Three-index conditions on a few orbitals: triplet ReN, (10e, 9o)

The bond length is set to 1.64 Å. H is the Coulomb Hamiltonian of 10 electrons in the 9 natural orbitals of a ³A₂ CASSCF/def2-SVP (core potential on Re) solution, with 6 inner orbitals (4 a₁, 1 b₁, 1 b₂) kept full. This finite model is defined by its integrals in double precision, and its lower bounds say nothing about the continuum.

Orbitals (C2v labels; main atomic weights):
1 (a₁): N 2sσ
2 (a₁): σ; N 2p 61%, Re 5d 34%
3 (b₁), 4 (b₂): π; N 2p 53%, Re 5d 46%
5 (a₁), 6 (a₂): Re 5dδ
7 (b₁), 8 (b₂): π*; Re 5d 52%, N 2p 46%
9 (a₁): σ*; Re 5d 38%, N 2p 34%

The determinant Φ with occupations |222211000⟩ and unpaired spins up lies at −131.7989 hartree. E is H's lowest triplet eigenvalue, in millihartree (mEh) from there, and −E will be called the correlation energy. On which orbitals must T1 and T2′ be imposed to mend the DQG lower bound?

Energy bounds are rounded outwards (lower ones down, upper ones up). The gaps and percentages that follow come from the printed numbers.

⟨H⟩ is linear in the one- and two-electron density matrices (the moments), so its minimum under conditions that every state obeys is a lower bound, here certified in interval arithmetic. The minimizing moments are called the optimum. With annihilators a, occupations n = a†a and their total N, ⟨B†B⟩ ≥ 0 for any linear combination B of monomials aa (D), a†a† (Q) or a†a (G). For aaa (T1) or a†aa (T2), the three-electron terms cancel in ⟨B†B + BB†⟩ ≥ 0. T2′ is ⟨B†B + CC†⟩ ≥ 0, where C is of type a†aa and B adds single annihilators to it. The moments are averaged over the triplet (Ψ's below, too), and obey the sum rules ⟨S²⟩ = 2 and ⟨X(N − 10)⟩ = 0 for X = 1 or a†a.

Full CI (1,904 ³A₂ functions) gives a state Ψ with the leading weights |222211000⟩ 0.868, |221111110⟩ 0.021, |220211200⟩ 0.018, |222011020⟩ 0.018, |211211101⟩ 0.015, |212111011⟩ 0.015 and occupations 1.993, 1.941, 1.904, 1.904, 1.000, 1.000, 0.099, 0.099, 0.060. Ψ proves E ≤ −183.92 and is numerically exact, so a lower bound's gap to that is its own slack. DQG gives E ≥ −206.9 in 0.7 s, a gap of 22.98 mEh, or 12% of the correlation energy.

Restricted to k orbitals, T1 and T2′ are matrices with one row for each operator, or k(2k² − k + 1) spin-adapted rows. The DQG optimum, with (uncertified) occupations 1.989, 1.929, 1.883, 1.883, 1.005, 1.005, 0.120, 0.120, 0.066, violates them by over 10⁻⁵ on 9 of the 36 pairs, 47 of the 84 triples and 110 of the 126 quadruples of orbitals. An eigenvalue is the least value of a condition's mean square over B with coefficients of norm 1. Each line below adds the conditions on one of the most violated sets to DQG, or on all sets of a size at once, as separate matrices.
orbitals | rows | lowest eigenvalue | E ≥ | DQG gap closed
{1,5} | 14 | −0.00099 | −206.9 | 0%
{1,6} | 14 | −0.00099 | −206.9 | 0%
{3,5,7} | 48 | −0.019 | −206.6 | 1.3%
{3,6,7} | 48 | −0.019 | −206.6 | 1.3%
{4,5,8} | 48 | −0.019 | −206.6 | 1.3%
{2,3,5,7} | 116 | −0.021 | −206.5 | 1.7%
{2,4,5,8} | 116 | −0.021 | −206.5 | 1.7%
{3,5,7,9} | 116 | −0.020 | −206.5 | 1.7%
{4,5,8,9} | 116 | −0.020 | −206.5 | 1.7%
all pairs | 504 | – | −206.8 | 0.4%
all triples | 4032 | – | −203.38 | 15%

Now grow the best of those quadruples, 4 [π], 5 [Re 5dδ], 8 [π*] and 9 [σ*], by adding each time the orbital that exposes the lowest eigenvalue. The DQG optimum violates T1 on the set. Take B₁ = a₈↓a₈↑a₅↑ and B₂ = a₈↑a₅↓a₄↑ (braces are anticommutators).
rounded mean of | Ψ | DQG
{B₁†, B₁} = n₅↑n₈↑n₈↓ + (1−n₅↑)(1−n₈↑)(1−n₈↓) = 1 − n₅↑ − n₈↑ − n₈↓ + n₅↑n₈↑ + n₅↑n₈↓ + n₈↑n₈↓ | 0.4745 | 0.4770
{B₂†, B₂} = n₄↑n₅↓n₈↑ + (1−n₄↑)(1−n₅↓)(1−n₈↑) | 0.0087 | 0.0069
{B₁†, B₂} = −[n₈↑ + (1−n₈↑)]a†₅↑a†₈↓a₅↓a₄↑ = −a†₅↑a†₈↓a₅↓a₄↑ | 0.0408 | 0.0707
In the last column the cross term's size exceeds the Cauchy–Schwarz limit √(0.4770×0.0069) = 0.0574. For B = B₁ − 5B₂, ⟨B†B + BB†⟩ = 0.4770 + 25×0.0069 − 10×0.0707 = −0.0575, against 0.2840 in Ψ.
The DQG optimum violates T2′ on the set. Take B₁ = a†₅↓a₄↓a₄↑ and B₂ = a†₅↑a₈↑a₄↑.
rounded mean of | Ψ | DQG
{B₁†, B₁} = n₄↑n₄↓(1−n₅↓) + (1−n₄↑)(1−n₄↓)n₅↓ = n₅↓ + n₄↑n₄↓ − n₄↑n₅↓ − n₄↓n₅↓ | 0.4748 | 0.4758
{B₂†, B₂} = n₄↑(1−n₅↑)n₈↑ + (1−n₄↑)n₅↑(1−n₈↑) | 0.0090 | 0.0067
{B₁†, B₂} = [n₄↑ + (1−n₄↑)]a†₄↓a†₅↑a₈↑a₅↓ = a†₄↓a†₅↑a₈↑a₅↓ | −0.0408 | −0.0707
In the last column the cross term's size exceeds the Cauchy–Schwarz limit √(0.4758×0.0067) = 0.0565. For B = B₁ + 5B₂, ⟨B†B + BB†⟩ = 0.4758 + 25×0.0067 − 10×0.0707 = −0.0637, against 0.2918 in Ψ. With 116 rows on {4,5,8,9} (0.6 s), E ≥ −206.5: 1.7% of the DQG gap is closed.

Adding orbital 1, 2, 3, 6 or 7 would expose an eigenvalue of −0.0067, −0.015, −0.0036, −0.021 or −0.0058, so 6 [Re 5dδ] is next. The previous optimum violates T1 on the enlarged set. For B = a₈↑a₆↓a₆↑, {B†, B} = n₆↑n₆↓n₈↑ + (1−n₆↑)(1−n₆↓)(1−n₈↑) = 1 − n₆↑ − n₆↓ − n₈↑ + n₆↑n₆↓ + n₆↑n₈↑ + n₆↓n₈↑ has the rounded mean 0.000 in Ψ, but −0.003 in that optimum.
The previous optimum violates T2′ on the enlarged set. For B = a†₄↓a₆↓a₆↑, {B†, B} = (1−n₄↓)n₆↑n₆↓ + n₄↓(1−n₆↑)(1−n₆↓) = n₄↓ − n₄↓n₆↑ − n₄↓n₆↓ + n₆↑n₆↓ has the mean 0.001 in Ψ, but −0.002 in that optimum. With 230 rows on {4,5,6,8,9} (0.7 s), E ≥ −206.1: 3.5% of the DQG gap is closed.

Adding orbital 1, 2, 3 or 7 would expose an eigenvalue of −0.0085, −0.016, −0.015 or −0.026, so 7 [π*] is next. The previous optimum violates T1 on the enlarged set. Take B₁ = a₇↑a₆↓a₄↑ and B₂ = a₆↓a₆↑a₅↑.
rounded mean of | Ψ | optimum
{B₁†, B₁} = n₄↑n₆↓n₇↑ + (1−n₄↑)(1−n₆↓)(1−n₇↑) = 1 − n₄↑ − n₆↓ − n₇↑ + n₄↑n₆↓ + n₄↑n₇↑ + n₆↓n₇↑ | 0.042 | 0.051
{B₂†, B₂} = n₅↑n₆↑n₆↓ + (1−n₅↑)(1−n₆↑)(1−n₆↓) | 0.001 | 0.000
{B₁†, B₂} = −[n₆↓ + (1−n₆↓)]a†₄↑a†₇↑a₆↑a₅↑ = −a†₄↑a†₇↑a₆↑a₅↑ | 0.000 | −0.016
In the last column B₂ has a mean square of about zero, which by Cauchy–Schwarz leaves no room for such a cross term. For B = B₁ + 3B₂, ⟨B†B + BB†⟩ = 0.051 + 9×0.000 − 6×0.016 = −0.045, against 0.051 in Ψ.
The previous optimum violates T2′ on the enlarged set. Take B₁ = a†₅↓a₇↓a₆↑, B₂ = a†₅↑a₇↑a₆↑ and B₃ = a†₈↓a₆↓a₆↑.
rounded mean of | Ψ | optimum
{B₁†, B₁} = (1−n₅↓)n₆↑n₇↓ + n₅↓(1−n₆↑)(1−n₇↓) = n₅↓ − n₅↓n₆↑ − n₅↓n₇↓ + n₆↑n₇↓ | 0.3348 | 0.3361
{B₂†, B₂} = (1−n₅↑)n₆↑n₇↑ + n₅↑(1−n₆↑)(1−n₇↑) | 0.1668 | 0.1693
{B₃†, B₃} = n₆↑n₆↓(1−n₈↓) + (1−n₆↑)(1−n₆↓)n₈↓ | 0.0007 | 0.0046
{B₁†, B₂} = −[n₆↑ + (1−n₆↑)]a†₅↑a†₇↓a₇↑a₅↓ = −a†₅↑a†₇↓a₇↑a₅↓ | 0.0016 | 0.0018
{B₁†, B₃} = [n₆↑ + (1−n₆↑)]a†₇↓a†₈↓a₆↓a₅↓ = a†₇↓a†₈↓a₆↓a₅↓ | 0.0044 | 0.0423
{B₂†, B₃} = [n₆↑ + (1−n₆↑)]a†₇↑a†₈↓a₆↓a₅↑ = a†₇↑a†₈↓a₆↓a₅↑ | 0.0022 | 0.0221
For B = B₁ + B₂ − 6B₃, the last column gives ⟨B†B + BB†⟩ = 0.3361 + 0.1693 + 36×0.0046 + 2×0.0018 − 12×0.0423 − 12×0.0221 = −0.0982, against 0.4508 in Ψ. With 402 rows on {4,5,6,7,8,9} (1 s), E ≥ −204.5: 10% of the DQG gap is closed.

Adding orbital 1, 2 or 3 would expose an eigenvalue of −0.0066, −0.014 or −0.030, so 3 [π] is next. With 644 rows on {3,4,5,6,7,8,9} (2.0 s), E ≥ −200.24: 29% of the DQG gap is closed.

Adding orbital 1 or 2 would expose an eigenvalue of −0.0098 or −0.015, so 2 [σ] is next. With 968 rows on {2,3,4,5,6,7,8,9} (4.1 s), E ≥ −194.76: 53% of the DQG gap is closed.

Orbital 1 [N 2sσ] comes last. With 1,386 rows on {1,2,3,4,5,6,7,8,9} (7.6 s), E ≥ −186.61: 88% of the DQG gap is closed, and 2.69 mEh (1.5% of the correlation energy) is left.

So 8 of the 9 orbitals, with 70% of the rows, bring 60% of what all 9 gain.